Quenched free energy of a disordered Blume–Capel chain

An infinite chain has spins σ = 0, ±1. A step adds a spin, with weight x^(1 + σσ′) for its bond, times u if it is ±1 or v if it is 0. Steps are independently of type A with x = 6 or B with x = 4, with probabilities 2/3 and 1/3, and u = 2 and v = 1 throughout. Bound γ = lim ⟨ln Z⟩/N = −βf per step.

Bounds are rounded outwards (lower ones down, upper ones up), as are the least and greatest ratios below. Gaps come from the printed numbers.

The state is the last spin, ±1 or 0. From the old state (row) to the new (column), the transfer matrices are A = [74 6; 24 6] and B = [34 4; 16 4].

By Jensen, averaging Z itself bounds γ from above: (2/3)A + (1/3)B = [182 16; 64 16]/3 has the characteristic polynomial 9λ² − 594λ + 1888 and top eigenvalue (99 + √7913)/3 ≈ 62.6517, so γ ≤ 4.1376. Multiplying each type's matrix by some c > 0 only adds ⟨ln c⟩ to γ, but can improve this annealed bound (Morita). Annealing shifts the types' frequencies to 0.809 and 0.191, and c = (1, 2) counters that. It gives [216 20; 80 20]/3, with eigenvalue (118 + 2√2801)/3 ≈ 74.6163, and subtracting (1/3) ln 2 leaves γ ≤ 4.0814. Such weights on runs of 2, 3 and 4 steps give 4.0809552, 4.0809552 and 4.0809552. From below, ln Z is convex in the entries' logarithms, so each entry may be replaced by its geometric mean: [57.1015 5.24148; 20.9659 5.24148] has eigenvalue 59.1404, and γ ≥ 4.0799.

End the product of matrices with the column e = (3, 1), which doesn't change γ. A step M after the k steps W multiplies Z by a weighted mean of the ratios of WMe's components to We's, whatever came earlier. So the mean logarithms of the least and greatest ratio bound γ.
k = 0: Ae = (228, 78): 76 to 78; Be = (106, 52): 106/3 to 52. So (2/3) ln 76 + (1/3) ln(106/3) ≤ γ ≤ (2/3) ln 78 + (1/3) ln 52, or 4.075 ≤ γ ≤ 4.222.
k = 1: AAe = (17340, 5940): 1445/19 to 990/13; ABe = (8156, 2856): 2039/57 to 476/13; BAe = (8064, 3960): 4032/53 to 990/13; BBe = (3812, 1904): 1906/53 to 476/13. So (4/9) ln(1445/19) + (2/9) ln(2039/57) + (2/9) ln(4032/53) + (1/9) ln(1906/53) ≤ γ ≤ (2/3) ln(990/13) + (1/3) ln(476/13), or 4.0806 ≤ γ ≤ 4.0887.
k = 2: AAAe = (1318800, 451800): 76.055 to 2510/33; AABe = (620680, 212880): 35.794 to 3548/99; ABAe = (620496, 217296): 76.078 to 76.085; ABBe = (293512, 102912): 35.987 to 36.034; BAAe = (613320, 301200): 76.056 to 2510/33; BABe = (288728, 141920): 35.804 to 3548/99; BBAe = (290016, 144864): 76.079 to 76.085; BBBe = (137224, 68608): 35.997 to 36.034. The unrounded ratios give 4.08093 ≤ γ ≤ 4.08137.
k = 3: AAAAe = (100302000, 34362000): 76.055 to 76.056; AAABe = (47207600, 16173600): 35.795 to 35.799; AABAe = (47220480, 16195680): 76.078 to 76.079; AABBe = (22337360, 7661760): 35.988 to 35.991; ABAAe = (47192880, 16526880): 76.056 to 76.057; ABABe = (22217392, 7780992): 35.805 to 35.809; ABBAe = (22330368, 7829568): 76.079 to 76.081; ABBBe = (10566224, 3705024): 35.999 to 36.002; BAAAe = (46646400, 22908000): 76.055 to 76.056; BAABe = (21954640, 10782400): 35.796 to 35.799; BABAe = (21966048, 10797120): 76.078 to 76.079; BABBe = (10391056, 5107840): 35.989 to 35.991; BBAAe = (22057680, 11017920): 76.056 to 76.057; BBABe = (10384432, 5187328): 35.806 to 35.809; BBBAe = (10440000, 5219712): 76.079 to 76.081; BBBBe = (4940048, 2470016): 35.999 to 36.002. The unrounded ratios give 4.080954 ≤ γ ≤ 4.080977.

Gaps are relative to the plain annealed bound's excess over the last row's midpoint, 0.0566.
k | sequences | γ ≥ | γ ≤ | gap | time
3 | 16 | 4.080954 | 4.080977 | 0.041% | <0.01 s
4 | 32 | 4.0809550 | 4.0809563 | 0.0023% | <0.01 s
5 | 64 | 4.080955103 | 4.080955168 | 0.00011% | <0.01 s

The periodic chain ABA grows at 4.0804 per step, below γ. Long pure stretches, with eigenvalues 40 + 10√13 and 36, give 4.0821, above γ.